Contact forces on a line: energy bounds for AABB and AAABB with masses 4 : 3

Particles on a continuous line, at zero total momentum, have H = Σpᵢ²/2mᵢ − Σgᵢⱼ δ(xᵢ − xⱼ), with ħ = 1, masses m_A = 4 and m_B = 3, and couplings g_AA = 1, g_AB = 1 and g_BB = 0. Like particles are bosons. Bound the bottom E of the spectrum of AABB and AAABB, and test its stability.

Bounds given as decimals are rounded outwards (lower ones down, upper ones up), and decimal values of ε down. Percentages come from the printed numbers.

Pairs. If the kinetic energy is shared out as Σaᵢⱼpᵢⱼ², with pᵢⱼ conjugate to xᵢ − xⱼ, each attractive pair contributes at least −g²/4a. With μ the reduced mass, the naive a = 1/[2μ(N − 1)], for N particles, drops the pairs' overall motion, and Hall and Post's a = (mᵢ + mⱼ)/(2μΣm) does not. Their optimized version also mixes spectators' momenta into each pᵢⱼ (particles are numbered alphabetically). Percentages are gaps to the best upper bound, relative to its size.
For AABB, the attractive pairs AA and AB get a = (1/12, 7/72) and E ≥ −3 + 4 × (−18/7) = −93/7 (106%), or a = (1/7, 7/48) and E ≥ −7/4 + 4 × (−12/7) = −241/28 (33%). With p₁₂ = (p₁ − p₂)/2 and p₁₃ = (p₁ − p₃)/2 + (8/69)p₂ + (9/46)p₄, the shares can be a = (0.14840, 0.17218), rounded down, and E ≥ −7.493 (16%).
For AAABB, the attractive pairs AA and AB get a = (1/16, 7/96) and E ≥ 3 × (−4) + 6 × (−24/7) = −228/7 (117%), or a = (1/9, 49/432) and E ≥ 3 × (−9/4) + 6 × (−108/49) ≥ −19.98 (33%). With p₁₂ = (p₁ − p₂)/2 and p₁₄ = (p₁ − p₄)/2 + (27/260)(p₂ + p₃) + (21/130)p₅, the shares can be a = (0.1135, 0.1269), rounded down, and E ≥ −18.43 (23%).

Orderings. Cut space into the orderings of the particles, and split each contact's g into shares y and y′ for the two orderings that meet there. In one ordering, give the particles numbers u that step up by y from left to right. Completing the squares |∂ᵢΨ + 2mᵢuᵢΨ|², with Σmu shifted to 0, absorbs those shares and leaves the energy ε = −2[Σmu² − (Σmu)²/Σm], so E ≥ min ε. One choice is y = g/2. Another is Barta's, 2mᵢuᵢ = −∂ᵢ ln ψ for ψ = exp(−Σκᵢⱼ|xᵢ − xⱼ|) with κ = μg, and then ε is ψ's local energy. Mirror images are counted together.
For AABB, κ = 2 (AA), 12/7 (AB) and 0 (BB).
ordering | ε for y = g/2 | 2mu from ψ | its ε
AABB | −34/7 | −38/7, −10/7, 24/7, 24/7 | −55/7
ABAB | −61/7 | −38/7, 0, 2, 24/7 | −43/7
ABBA | −4 | −38/7, 0, 0, 38/7 | −361/49
BAAB | −31/4 | −24/7, −2, 2, 24/7 | −241/49
Halving is limited by ABAB, where u = (0, 1/2, 1, 3/2) and E ≥ −2[23/2 − 10²/14] = −61/7 (35%). Barta's choice is limited by AABB, and gives E ≥ −55/7 (22%).
For AAABB, κ = 2 (AA), 12/7 (AB) and 0 (BB).
ordering | ε for y = g/2 | 2mu from ψ | its ε
AAABB | −12 | −52/7, −24/7, 4/7, 36/7, 36/7 | −844/49
AABAB | −161/9 | −52/7, −24/7, 12/7, 4, 36/7 | −748/49
AABBA | −92/9 | −52/7, −24/7, 12/7, 12/7, 52/7 | −796/49
ABAAB | −629/36 | −52/7, −12/7, 0, 4, 36/7 | −676/49
ABABA | −19 | −52/7, −12/7, 0, 12/7, 52/7 | −724/49
BAAAB | −16 | −36/7, −4, 0, 4, 36/7 | −628/49
Halving is limited by ABABA, where u = (0, 1/2, 1, 3/2, 2) and E ≥ −2[55/2 − 18²/18] = −19 (27%). Barta's choice is limited by AAABB, and gives E ≥ −844/49 (15%).

Best shares. Maximizing min ε, with y + y′ ≥ g at each contact, is a convex problem, whose solution is rounded here. The last column compares its multipliers with the orderings' probabilities in the best one-term trial state, each rounded so that they add up to 1. For AABB:
ordering | y | ε | probability
AABB | 0.5, 0.645, 0 | −6.493 | 0.321 / 0.290
ABAB | 0.573, 0.355, 0.363 | −6.494 | 0.335 / 0.342
ABBA | 0.637, 0, 0.637 | −6.493 | 0.124 / 0.116
BAAB | 0.427, 0.5, 0.427 | −6.500 | 0.220 / 0.252
So E ≥ −6.500, and with six decimals in y, E ≥ −6.495 (0.48%, 0.06 s).
For AAABB:
ordering | y | ε | probability
AAABB | 0.5, 0.5, 0.674, 0 | −15.03 | 0.203 / 0.187
AABAB | 0.5, 0.601, 0.326, 0.368 | −15.03 | 0.203 / 0.197
AABBA | 0.5, 0.664, 0, 0.632 | −15.02 | 0.150 / 0.143
ABAAB | 0.542, 0.399, 0.5, 0.412 | −15.03 | 0.220 / 0.230
ABABA | 0.588, 0.336, 0.336, 0.588 | −15.02 | 0.082 / 0.084
BAAAB | 0.458, 0.5, 0.5, 0.458 | −15.02 | 0.142 / 0.159
So E ≥ −15.03, and with six decimals in y, E ≥ −15.022 (0.17%, 0.03 s).

Upper bounds. The state exp(−Σ c × gap between neighbours) is continuous if each rate c depends only on the two groups that the gap separates, and an ordering then has weight Π1/c, as does its mirror image.
For AABB, ψ has c = 38/7 (A|ABB), 24/7 (B|AAB), 48/7 (AA|BB) and 38/7 (AB|AB), and the weighted mean of its ε gives E ≤ −6.409. Rates (5.3, 3.6, 6.6, 5.6) give −6.448, and a sum of six such terms gives −6.464 (2.6 s).
For AAABB, ψ has c = 52/7 (A|AABB), 36/7 (B|AAAB), 76/7 (AA|ABB), 64/7 (AB|AAB) and 72/7 (BB|AAA), and the weighted mean of its ε gives E ≤ −14.94. Rates (7.3, 5.3, 11, 9.4, 9.9) give −14.961, and a sum of six such terms gives −14.997 (2.8 s).

Result. The same method bounds the fragments, whose energies are the break-up thresholds. For AABB, −6.495 ≤ E ≤ −6.464. The thresholds obey E(AAB) ≥ −3.618, E(ABB) ≥ −1.802, E(AB) + E(AB) ≥ −1.715 and E(BB) + E(AA) ≥ −1.000, so AABB is stable by at least 2.8. For AAABB, −15.022 ≤ E ≤ −14.997. The thresholds obey E(AAAB) ≥ −9.281, E(AABB) ≥ −6.495, E(AAB) + E(AB) ≥ −4.475 and E(AAA) + E(BB) ≥ −4.000, and the rest are no lower than the last, so AAABB is stable by at least 5.7.